Weighted clusters for the spin-1/2 ring-exchange model on a six-coordinated hexagonal net, J = (0.3, 1), K = 0.5

Spins 1/2 sit on an infinite six-coordinated hexagonal net. Its 3D cell has six sites (A1 to A6), and A3(0,1,0) is A3 shifted by (0,1,0) cells. Each cell's 18 bonds form two symmetry classes:
class 1, J₁ = 0.3: A1–A2, A1–A6, A2–A6, A3–A4, A3–A5, A4–A5 (making triangles)
class 2, J₂ = 1: A1–A3(0,1,0), A1–A3(0,1,1), A1–A4(−1,0,0), A1–A4(−1,0,1), A2–A3, A2–A3(0,0,1), A2–A5(−1,0,0), A2–A5(−1,0,1), A4–A6, A4–A6(0,0,−1), A5–A6(0,−1,0), A5–A6(0,−1,−1) (making one-dimensional strands)
H = Σ J Sᵢ·Sⱼ + K Σ R counts each bond once, with K = 0.5 and ħ = 1. Each cell has a term R on the rings A1–A3(0,1,0)–A2(0,1,0)–A3(0,1,1), A1–A3(0,1,1)–A1(0,0,1)–A4(−1,0,1), A1–A4(−1,0,0)–A6(−1,0,0)–A4(−1,0,1), A2–A3(0,0,1)–A2(0,0,1)–A5(−1,0,1), A2–A5(−1,0,0)–A6(−1,−1,0)–A5(−1,0,1) and A4–A6(0,0,−1)–A5(0,1,0)–A6. It is the cyclic permutation of the four spins plus its inverse. Bound the ground-state energy per site, e.

Bounds are rounded outwards (lower ones down, upper ones up). Unless stated otherwise, gaps and percentages come from the printed numbers.

Let c₁, c₂ be the means of ⟨S·S⟩ over each class and r that of ⟨R⟩ over the rings. Then e = 0.3 c₁ + 2c₂ + 0.5 r. One bond has S·S = −3/4, 1/4 at total spin 0, 1, with levels −0.225, 0.075 in class 1; −0.75, 0.25 in class 2. R lies between −2 and 2. Term by term, e ≥ −0.225 − 2 × 0.75 − 1 = −2.7250.

Any state bounds e from above. These repeat a unit along the given cell vectors, perhaps with commuting or disjoint gates on top, so that interval arithmetic can evaluate them on the infinite lattice.
optimized unit | repeated by | e ≤
18 unentangled spins | (2,1,0) (1,2,0) (0,0,1) | −0.5375 + 10⁻⁶
two 12-site clusters | (1,2,0) (1,0,0) (0,0,2) | −0.7484
two 12-site clusters joined by five 3-site gates | (1,2,0) (1,0,0) (0,0,2) | −0.7646

For Anderson's cluster bound, spread one cell's total couplings, 1.8 for c₁, 12 for c₂ and 3 for r, over the matching terms in a cluster, to make an operator W. Averaged over its symmetry copies, ⟨W⟩ = 6e in the ground state, so e ≥ λ/6 for its lowest eigenvalue λ. The weights can be tuned, and other terms added with weights that cancel over equivalent places, since neither changes that average. These are six of 47 clusters tried with tuned weights, each the best trade-off of bound and simplicity in its size range, except V, picked as a weaker contrast:
I, A1 with five of its six neighbours and one further site: A1, A2, A3(0,1,0), A3(0,1,1), A4(−1,0,0), A4(−1,0,1), A2(0,1,0)
II, A1 with its six neighbours and two further sites: A1, A2, A6, A3(0,1,0), A4(−1,0,0), A3(0,1,1), A4(−1,0,1), A2(0,1,0), A6(−1,0,0)
III, A1 with its six neighbours and four further sites: A1, A2, A6, A3(0,1,0), A4(−1,0,0), A3(0,1,1), A4(−1,0,1), A2(0,1,0), A6(−1,0,0), A1(0,0,1), A1(0,0,−1)
IV, A1 with its six neighbours and six further sites: A1, A2, A6, A3(0,1,0), A4(−1,0,0), A3(0,1,1), A4(−1,0,1), A2(0,1,0), A6(−1,0,0), A1(0,0,1), A1(0,0,−1), A5(−1,1,0), A5(−1,1,1)
V, a class-1 bond with its nine neighbours and two further sites: A1, A2, A6, A3, A3(0,1,0), A3(0,0,1), A3(0,1,1), A1(0,−1,0), A2(0,1,0), A4(−1,0,0), A5(−1,0,0), A4(−1,0,1), A5(−1,0,1)
VI, A1 with its six neighbours and eight further sites: A1, A2, A6, A3(0,1,0), A4(−1,0,0), A3(0,1,1), A4(−1,0,1), A2(0,1,0), A6(−1,0,0), A1(0,0,1), A1(0,0,−1), A5(−1,0,0), A5(0,1,0), A5(−1,0,1), A5(0,1,1)

The table has certified lower bounds on e, with the number of free weights in brackets. The gap is from a row's best bound to the best trial state's energy, relative to 0.8896, that state's depth below the infinite-temperature energy 0.125.
cluster | sites | bonds by class | equal weights | tuned weights | added pair terms | added four-site terms | gap | seconds
I | 7 | 1+6 | −1.5879 | −1.5290 (2) | −1.3830 (4) | −1.3644 (7) | 67% | <0.1
II | 9 | 3+8 | −1.4178 | −1.2359 (2) | −1.2002 (4) | −1.1489 (7) | 43% | 0.3
III | 11 | 3+12 | −1.1706 | −1.0456 (4) | −1.0435 (8) | −1.0096 (28) | 28% | 0.7
IV | 13 | 3+16 | −1.1729 | −1.0422 (6) | −1.0135 (15) | not run | 28% | 0.8
V | 13 | 5+12 | −1.5633 | −1.5080 (4) | −1.3425 (9) | not run | 65% | 0.7
VI | 15 | 7+16 | −1.2343 | −1.0430 (6) | −1.0382 (17) | not run | 31% | 10
On III, tuned weights close 31% of the gap from −1.1706, added pair terms 0.52% and added four-site terms 8.3%. The 11 sites of III beat the 13 of V by 0.3329.

Number the sites of IV from 1 to 13. Each row's terms share its weight evenly.
for | terms | equal weight | mean in a ground state of that W | tuned weight
c₁ | 1–2, 1–3 | 1.2 | 0.000 | 1.68
c₁ | 2–3 | 0.6 | −0.750 | 0.12
c₂ | 1–4, 1–5, 1–6, 1–7 | 3 | −0.130 | 8.36
c₂ | 4–8, 5–9, 6–8, 7–9 | 3 | −0.212 | 2.31
c₂ | 4–11, 5–11, 6–10, 7–10 | 3 | −0.319 | 1.46
c₂ | 8–12, 8–13, 9–12, 9–13 | 3 | −0.244 | −0.13
r | 1–6–10–7, 11–4–1–5 | 1.2 | −1.515 | 1.49
r | 1–4–8–6, 1–5–9–7 | 1.2 | −0.886 | 1.45
r | 8–12–9–13 | 0.6 | −1.654 | 0.06
Equal weights let r be −1.654 on 8–12–9–13 but −0.886 on the equivalent 1–4–8–6. Tuning gives these two terms the weights 0.060 and 0.73, and both means become −1.186 in a mixture of the tuned W's lowest states. For total Sᶻ = 1/2, 3/2, 5/2, 7/2, 9/2, W's lowest levels are −6.2542, −6.2145, −6.1628, −6.0541, −5.1242, and no other sector goes below the least of them. With these rounded weights, interval Cholesky factorization proves W ≥ −6.2543, so e ≥ −1.0424. The table's −1.0422 comes from a separate certificate, with the weights tuned to seven decimals.

That optimum still tells apart operators that the lattice makes equivalent. Added terms equalize the sets (a), (b) and (c) in turn, each the best of up to four tried, using seven of the nine further free weights.
set | added terms | mean just before its turn | weight
(a) | S·S on 1–8, 1–9 | 0.082 | 0.29
(a) | S·S on 4–5, 6–7 | 0.130 | 0.97
(a) | S·S on 4–12, 5–12, 6–13, 7–13 | −0.112 | −1.46
(a) | S·S on 8–9 | 0.169 | 0.2
(b) | S·S on 4–7, 5–6 | −0.062 | −0.76
(b) | S·S on 4–13, 5–13, 6–12, 7–12 | −0.051 | −0.1
(b) | S·S on 8–10, 8–11, 9–10, 9–11 | 0.020 | 0.86
(c) | S·S on 1–10, 1–11 | 0.056 | −0.36
(c) | S·S on 4–6, 5–7 | 0.075 | 0.39
(c) | S·S on 12–13 | 0.059 | −0.03
The nine earlier weights are now 1.69, 0.11, 6.96, 2.86, 1.86, 0.32, 1.03, 1.55, 0.42. With this rounding, W ≥ −6.0836, so e ≥ −1.0140, a gain of 0.0284. With unrounded weights, the three steps bring 78%, 20% and 2% of the gain. The table's −1.0135 comes from a separate certificate, with all 15 free weights tuned to seven decimals.

The best lower bound is the table's entry for III with added four-site terms, whose certificate isn't printed. So −1.0096 ≤ e ≤ −0.7646, which is 0.2271 to 0.4721 below the unentangled state's −0.5375. Diagonalizing 18 sites with periods (1,1,−1) (1,0,1) (0,1,1) gives an uncertified −0.8822.
uncertified mean | optimum of cluster III | best trial state | difference × coefficient in e
c₁ | −0.1155 | −0.0117 | 0.0311
c₂ | −0.1960 | −0.1993 | −0.0066
r | −1.1659 | −0.7252 | 0.2204
The last column adds up to 0.2449, which differs from cluster III's gap of 0.2450 owing to rounding.

Retuning cluster IV, without added terms, at other values of K gives these bounds, beside its uncertified means:
K | e ≥ | c₁ | c₂ | r
−0.1 | −0.8147 | −0.13 | −0.36 | 0.59
0.1 | −0.7413 | −0.16 | −0.35 | 0.05
0.3 | −0.8244 | −0.15 | −0.26 | −0.83
0.7 | −1.2901 | −0.07 | −0.19 | −1.27
0.9 | −1.5464 | −0.06 | −0.18 | −1.29
1.3 | −2.0705 | −0.05 | −0.17 | −1.32
Used as a trial state at another K, the original ground state has energy e + (r)(K − 0.5), which can't be below that row's bound. Since e ≤ −0.7646, K = 1.3 gives r ≥ (−2.0705 + 0.7646)/0.8 ≥ −1.633 and K = 0.1 gives r ≤ (−0.7413 + 0.7646)/(−0.4) ≤ −0.058.